Ground-state phase diagram of the hard-core lattice gas on the checkerboard lattice

The infinite checkerboard lattice consists of the integer points (x, y) with x + y odd, with metric R² = x² + y². Only symmetries that also keep the grid of points with x and y both even count. Each site has an occupation n = 0 or 1, and H = Σ V nᵢnⱼ − Σ μ nᵢ, counting each pair once, with couplings labelled by symmetry class. No two particles may form a pair of class 1, 2, 2′, 3 or 4.

class | R² | example | pairs per site
1 | 2 | (1,0) to (0,1) | 2
2 | 4 | (−1,0) to (1,0) | 1
2′ | 4 | (0,1) to (2,1) | 1
3 | 8 | (−1,0) to (1,2) | 2
4 | 10 | (3,0) to (0,1) | 4
5′ | 16 | (0,1) to (4,1) | 1
6 | 18 | (3,0) to (0,3) | 2

Bound the ground-state energy per site, E₀, for all real V₅′, V₆ and μ.

With spatial averages θ = ⟨n⟩ and P = ⟨nᵢnⱼ⟩, the energy per site is E = −μθ + V₅′P₅′ + 2V₆P₆. An inequality that holds in every state of a small cluster can be averaged over all the cluster's symmetry images. That makes it a linear constraint on these moments in any configuration, periodic or not. Below, a, b, c, … are the values on a cluster's sites, in order, and brackets give the classes of their pairs.

On the triangle a (1,−2), b (0,1), c (4,1) [ab excluded; bc in class 5′; ac in 6], the integer N = a+b−c has ⟨N⟩ = θ and ⟨N²⟩ = 3θ − 2P₅′ − 2P₆, so N(N−1) ≥ 0 gives L₁ = θ − P₅′ − P₆ ≥ 0.
On the 13-site cluster a (−1,−2), b (1,−2), c (3,−2), d (0,−1), e (2,−1), f (−1,0), g (1,0), k (3,0), l (0,1), m (2,1), o (−1,2), p (1,2), r (3,2), add these lines, whose means follow the arrows:
  a + c + o + r − 4(b + d + e + f + g + k + l + m + p) → −32θ
  4bp − 2(ao + cr) → 0, in class 5′
  −(am + cl + dr + eo) → −4P₆
  4fk − 2(ac + or) → 0, in a further class 5, with R² = 16
Over 43 allowed states the least sum is −4, so L₂ = 1 − 8θ − P₆ ≥ 0.

These, with the obvious P₅′ ≥ 0 and P₆ ≥ 0, enclose a polytope with 4 vertices. As E is linear, its least value at a vertex bounds E₀ from below.

vertex | k with Lₖ = 0 | θ | P₅′ | P₆ | E
I | 1 | 0 | 0 | 0 | 0
II | 1, 2 | 1/8 | 1/8 | 0 | (V₅′ − μ)/8
III | 2 | 1/8 | 0 | 0 | −μ/8
IV | 1, 2 | 1/9 | 0 | 1/9 | (2V₆ − μ)/9

Periodic structures realize these:
I: the empty lattice.
II: particles only at (1,0), with periods (4,0), (0,4) (8-site 2×2 cell).
III: particles only where 2x + y ≡ 0 mod 8 (8-site cell).
IV: particles only at (0,1), (3,4), with periods (6,0), (0,6) (18-site 3×3 cell).

As all 4 are realized, the bound is always exact. A realized vertex is a ground state wherever no adjacent vertex (in brackets) is lower:
I: V₅′ ≥ μ (II), μ ≤ 0 (III), 2V₆ ≥ μ (IV).
II: μ ≥ V₅′ (I), V₅′ ≤ 0 (III), 16V₆ + μ ≥ 9V₅′ (IV).
III: μ ≥ 0 (I), V₅′ ≥ 0 (II), 16V₆ + μ ≥ 0 (IV).
IV: μ ≥ 2V₆ (I), 9V₅′ ≥ 16V₆ + μ (II), 16V₆ + μ ≤ 0 (III).

The last table starts from the box in which each moment has its own range, and admits the Lₖ by cluster size. It counts the region's vertices and those that a structure realizes. The searches whose results were kept took 0.04 s, with candidate clusters and inequalities already listed.

inequalities | vertices | realized | relative volume
none | 8 | 1 | 3460
up to 3 sites | 4 | 1 | 576
up to 13 sites | 4 | 4 | 1.00